Classical Heisenberg spins on the three-layer fcc(111) film, with J₁, J₁′, J₁″, J₂ and J₃

The infinite three-layer fcc(111) film consists of the integer points (x, y, z) with x − y ≡ z mod 3 and z = 0, 2 (type A) or 1 (type B), with metric R² = x² + xy + y² + 2z². Each site has a classical unit vector S in three dimensions, and H = Σ J Sᵢ·Sⱼ, counting each pair once, with couplings labelled by symmetry class.

class | R² | example | pairs per site
1 | 3 | (0,0,0) to (1,1,0), A–A | 2
1′ | 3 | (0,0,0) to (1,0,1), A–B | 2
1″ | 3 | (1,0,1) to (0,2,1), B–B | 1
2 | 6 | (0,0,0) to (0,2,1), A–B | 2
3 | 9 | (0,0,0) to (2,1,1), A–B | 4

Bound the ground-state energy per site, E₀, for (J₁, J₁′, J₁″, J₂, J₃) = (8, 4, 3, 2, −3), (−8, 8, −9, 6, −4), (4, 1, 3, 2, 2) and (4, 1, −4, 1, 1).

Decimal bounds are rounded outwards (lower ones down, upper ones up). Gaps come from the printed bounds.

The Luttinger–Tisza method relaxes |S| = 1 on every site to ⟨|S|²⟩ = 1 on average. The energy is then a quadratic form in Fourier modes, so E₀ ≥ min λ(k), where λ is the lowest eigenvalue of Λ = ½ Σ J e^(ik·r), summed over the separations r from one sublattice to another. Here k·r = ux + vy, and the sublattices are those of (0,0,0), (0,1,2) and (1,0,1). The nonzero upper entries are
Λ₁₁ = Λ₂₂ = J₁(cos(2u−v) + cos(u+v) + cos(u−2v))
Λ₁₃ = (1/2)J₁′(e^(iu) + e^(−iv) + e^(i(−u+v))) + (1/2)J₂(e^(i(2u−2v)) + e^(2iv) + e^(−2iu)) + (1/2)J₃(e^(i(3u−v)) + e^(i(2u+v)) + e^(i(u−3v)) + e^(i(−u−2v)) + e^(i(−2u+3v)) + e^(i(−3u+2v)))
Λ₂₃ = (1/2)J₁′(e^(i(u−v)) + e^(iv) + e^(−iu)) + (1/2)J₂(e^(2iu) + e^(−2iv) + e^(i(−2u+2v))) + (1/2)J₃(e^(i(3u−2v)) + e^(i(2u−3v)) + e^(i(u+2v)) + e^(i(−u+3v)) + e^(i(−2u−v)) + e^(i(−3u+v)))
Λ₃₃ = J₁″(cos(2u−v) + cos(u+v) + cos(u−2v))

Symmetric points of the zone, with some exact eigenvalues, are:
k₁ = (0°, 0°): 3J₁, and two more
k₂ = (120°, 0°): −3J₁″/2, −3J₁/2 (×2)
k₃ = (120°, 60°): −J₁, and two more

For (8, 4, 3, 2, −3), in terms of each class's mean C = ⟨Sᵢ·Sⱼ⟩, the energy per site is E = 16C₁ + 8C₁′ + 3C₁″ + 4C₂ − 12C₃ ≥ −43. A squared sum of the spins a, b, c, … of a cluster is never negative, and averaging it over the cluster's symmetry images constrains these means. Brackets give the classes of its pairs. Elaborate squares can do better than simple ones, but are listed only where they match the best bound from λ.
On the tetrahedron a (0,0,0), b (1,1,0), c (−1,2,0), d (0,−1,1) [ab, ac, bc in class 1; ad in 1′; bd, cd in 3], ⟨|a + b + c − d|²⟩ = 4 + 6C₁ − 2C₁′ − 4C₃, so L₁ = 2 + 3C₁ − C₁′ − 2C₃ ≥ 0.
On the regular tetrahedron a (2,−1,0), b (0,0,0), c (1,1,0), d (1,0,1) [ab, ac, bc in 1; ad, bd, cd in 1′], ⟨|a + b + c + d|²⟩ = 4 + 6C₁ + 6C₁′, so L₂ = 2 + 3C₁ + 3C₁′ ≥ 0.
On the regular octahedron a (0,0,0), b (1,1,0), c (−1,2,0), d (1,0,1), e (−1,1,1), f (0,2,1) [ab, ac, bc in 1; ad, ae, bd, bf, ce, cf in 1′; de, df, ef in 1″; af, be, cd in 2], ⟨|a + b + c + d + e + f|²⟩ = 6 + 6C₁ + 12C₁′ + 6C₁″ + 6C₂, so L₃ = 1 + C₁ + 2C₁′ + C₁″ + C₂ ≥ 0.
On the tetrahedron a (0,0,0), b (−1,2,0), c (1,0,1), d (2,1,1) [ab in 1; ac in 1′; cd in 1″; bc in 2; ad, bd in 3], ⟨|a + b + c − d|²⟩ = 4 + 2C₁ + 2C₁′ − 2C₁″ + 2C₂ − 4C₃, so L₄ = 2 + C₁ + C₁′ − C₁″ + C₂ − 2C₃ ≥ 0.
On (0,0,0), (−1,2,0), (2,1,1) [ab in 1; ac, bc in 3], L₅ = ⟨|a + b − c|²⟩ = 3 + 2C₁ − 4C₃ ≥ 0. So E + 185/12 = 2L₁ + (5/6)L₂ + (7/2)L₃ + (1/2)L₄ + (7/4)L₅ ≥ 0.
In floating point, λ = 9, −12, −11.6847 at the symmetric points. The least found is −12.8106, at k = (48.1°, −48.1°). A grid of N steps along each reciprocal period misses at most B(2π/N)²/8, where B sums bounds on Λ's second derivatives in those phases. With B = 84, the grids N = 8, 64, 8192 (refined only where needed, in interval arithmetic) have the least λ = −12.5897, −12.8031, −12.8106, and so prove E₀ ≥ −19.1, −12.905, −12.8107. The eigenvector there would need |S|² = (0.8755, 0.8755, 1.2490) on the sublattices.
Lyons and Kaplan fix ⟨|S|²⟩ on each type of site, so a shift of Λ’s diagonal that sums to zero costs unit spins nothing. Adding −7/10 on A and 7/5 on B lifts the least λ to −12.7000, at k = (48.8°, −48.8°). With B = 84, the grid N = 8192 has the least λ = −12.7000, and so proves E₀ ≥ −12.7001.
Coplanar spins at azimuth k·r + φ on the site at r (one φ for each sublattice), with k = (49°, −49°), φ = (0°, 117.3°, −121.3°), all at polar angle 90° (as whenever none is given), have C = (−0.22578, −0.05563, −0.22578, −0.42729, 0.52059) and E ≤ −12.6911. So −12.7001 ≤ E₀ ≤ −12.6911. Relative to the size of the upper bound, the gaps were 239% (bonds), 21% (squares), 0.94% (Luttinger–Tisza) and 0.071% (Lyons–Kaplan).

For (−8, 8, −9, 6, −4), E = −16C₁ + 16C₁′ − 9C₁″ + 12C₂ − 16C₃ ≥ −69.
On (0,0,0), (1,1,0), (0,−1,1) [ab in 1; ac in 1′; bc in 3], ⟨|2a − b + c|²⟩ = 6 − 4C₁ + 4C₁′ − 2C₃, so L₆ = 3 − 2C₁ + 2C₁′ − C₃ ≥ 0.
On (0,0,0), (1,0,1), (2,1,1) [ab in 1′; bc in 1″; ac in 3], ⟨|a + 2b − c|²⟩ = 6 + 4C₁′ − 4C₁″ − 2C₃, so L₇ = 3 + 2C₁′ − 2C₁″ − C₃ ≥ 0.
On the tetrahedron a (0,0,0), b (1,1,0), c (2,1,1), d (0,2,1) [ab in 1; bc, bd in 1′; cd in 1″; ad in 2; ac in 3], ⟨|b + c − a − d|²⟩ = 4 − 2C₁ − 2C₁″ + 2C₂ − 2C₃, so L₈ = 2 − C₁ − C₁″ + C₂ − C₃ ≥ 0.
On the tetrahedron a (2,−1,0), b (0,0,0), c (1,1,0), d (0,2,1) [ab, ac, bc in 1; cd in 1′; bd in 2; ad in 3], ⟨|b + c + d − a|²⟩ = 4 − 2C₁ + 2C₁′ + 2C₂ − 2C₃, so L₉ = 2 − C₁ + C₁′ + C₂ − C₃ ≥ 0. So E + 37 = 2L₆ + 2L₇ + 5L₈ + 7L₉ + (1 + C₁′) ≥ 0.
Here λ = −38.3160, 12, −4.2377 at the symmetric points. The least found is −38.3160, at k₁. That is weaker than the bound so far. The eigenvector at (0°, 0°) would need |S|² = (0.66, 0.66, 1.68) on the sublattices.
Adding −4 on A and 8 on B lifts the least λ to −37, at k₁.
Collinear spins with k = (0°, 0°), φ = (0°, 0°, 180°) have C = (1, −1, 1, −1, −1) and E = −37. So E₀ = −37. The gaps were 86% (bonds) and 0 (squares).

For (4, 1, 3, 2, 2), E = 8C₁ + 2C₁′ + 3C₁″ + 4C₂ + 8C₃ ≥ −25.
On a (0,0,0), b (−2,1,0), c (−1,2,0), d (1,0,1), e (0,2,1) [ab, ac, bc in 1; ad, ce in 1′; de in 1″; ae, cd in 2; bd, be in 3], ⟨|a + 2b + c + d + e|²⟩ = 8 + 10C₁ + 4C₁′ + 2C₁″ + 4C₂ + 8C₃, so L₁₀ = 4 + 5C₁ + 2C₁′ + C₁″ + 2C₂ + 4C₃ ≥ 0.
On the sites of L₃, ⟨|a + b + c − d − e − f|²⟩ = 6 + 6C₁ − 12C₁′ + 6C₁″ − 6C₂, so L₁₁ = 1 + C₁ − 2C₁′ + C₁″ − C₂ ≥ 0.
On the rectangle a (2,−1,0), b (0,0,0), c (2,1,1), d (0,2,1) [ab in 1; cd in 1″; ac, bd in 2; ad, bc in 3], ⟨|a + b + c + d|²⟩ = 4 + 2C₁ + 2C₁″ + 4C₂ + 4C₃, so L₁₂ = 2 + C₁ + C₁″ + 2C₂ + 2C₃ ≥ 0.
On (−2,1,0), (1,0,1), (0,2,1) [bc in 1″; ab, ac in 3], L₁₃ = ⟨|a + b + c|²⟩ = 3 + 2C₁″ + 4C₃ ≥ 0. So E + 179/22 = (15/11)L₁₀ + (4/11)L₁₁ + (9/11)L₁₂ + (5/22)L₁₃ ≥ 0.
Here λ = −4.4248, −6, −4.3660 at the symmetric points. The least found is −7.1983, at k = (95.2°, 0°). With B = 184/3, the grids N = 8, 64, 8192 have the least λ = −7.0707, −7.1973, −7.19826, and so prove E₀ ≥ −11.8, −7.272, −7.1983. The eigenvector there would need |S|² = (0.89, 0.89, 1.22) on the sublattices.
Adding −31/100 on A and 31/50 on B lifts the least λ to −7.1641, at k = (95.8°, 0°). With B = 184/3, the grid N = 8192 has the least λ = −7.1640, and so proves E₀ ≥ −7.1641.
Coplanar spins with k = (95.8°, 0°), φ = (0°, 0°, 0°) have C = (−0.393896, 0.265962, −0.393896, −0.319717, −0.260530) and E ≤ −7.1640. So −7.1641 ≤ E₀ ≤ −7.1640. The gaps were 249% (bonds), 14% (squares), 0.48% (Luttinger–Tisza) and 0.0014% (Lyons–Kaplan, all from the grid and rounding).

For (4, 1, −4, 1, 1), E = 8C₁ + 2C₁′ − 4C₁″ + 2C₂ + 4C₃ ≥ −20.
On the sites of L₁, ⟨|a + b + c + d|²⟩ = 4 + 6C₁ + 2C₁′ + 4C₃, so L₁₄ = 2 + 3C₁ + C₁′ + 2C₃ ≥ 0.
On a (2,−1,0), b (0,0,0), c (1,1,0), d (1,0,1), e (0,2,1) [ab, ac, bc in 1; ad, bd, cd, ce in 1′; de in 1″; be in 2; ae in 3], ⟨|a + b + c − 2d + 3e|²⟩ = 16 + 6C₁ − 6C₁′ − 12C₁″ + 6C₂ + 6C₃, so L₁₅ = 8 + 3C₁ − 3C₁′ − 6C₁″ + 3C₂ + 3C₃ ≥ 0. So E + 28/3 = L₂ + L₁₄ + (2/3)L₁₅ ≥ 0.
Here λ = −14.6969, −6, −4 at the symmetric points. The least found is −14.6969, at k₁. That is weaker than the bound so far. The eigenvector at (0°, 0°) would need |S|² = (0.14, 0.14, 2.72) on the sublattices.
Adding −10/3 on A and 20/3 on B lifts the least λ to −28/3, at k₁ and k₂.
Coplanar spins with k = (95.3°, 0°), φ = (0°, 0°, 0°) have C = (−0.389226, 0.271753, −0.389226, −0.321957, −0.267116) and E ≤ −2.7257. Noncoplanar spins with k = (120°, 0°), φ = (0°, 180°, 180°) and polar angles (70.5°, 70.5°, 180°) have C = (−0.33286, −0.33381, 1, −0.33381, −0.33381) and E ≤ −9.3333. So −28/3 ≤ E₀ ≤ −9.3333. The gaps were 114% (bonds) and 0.00036% (squares, at the level of rounding).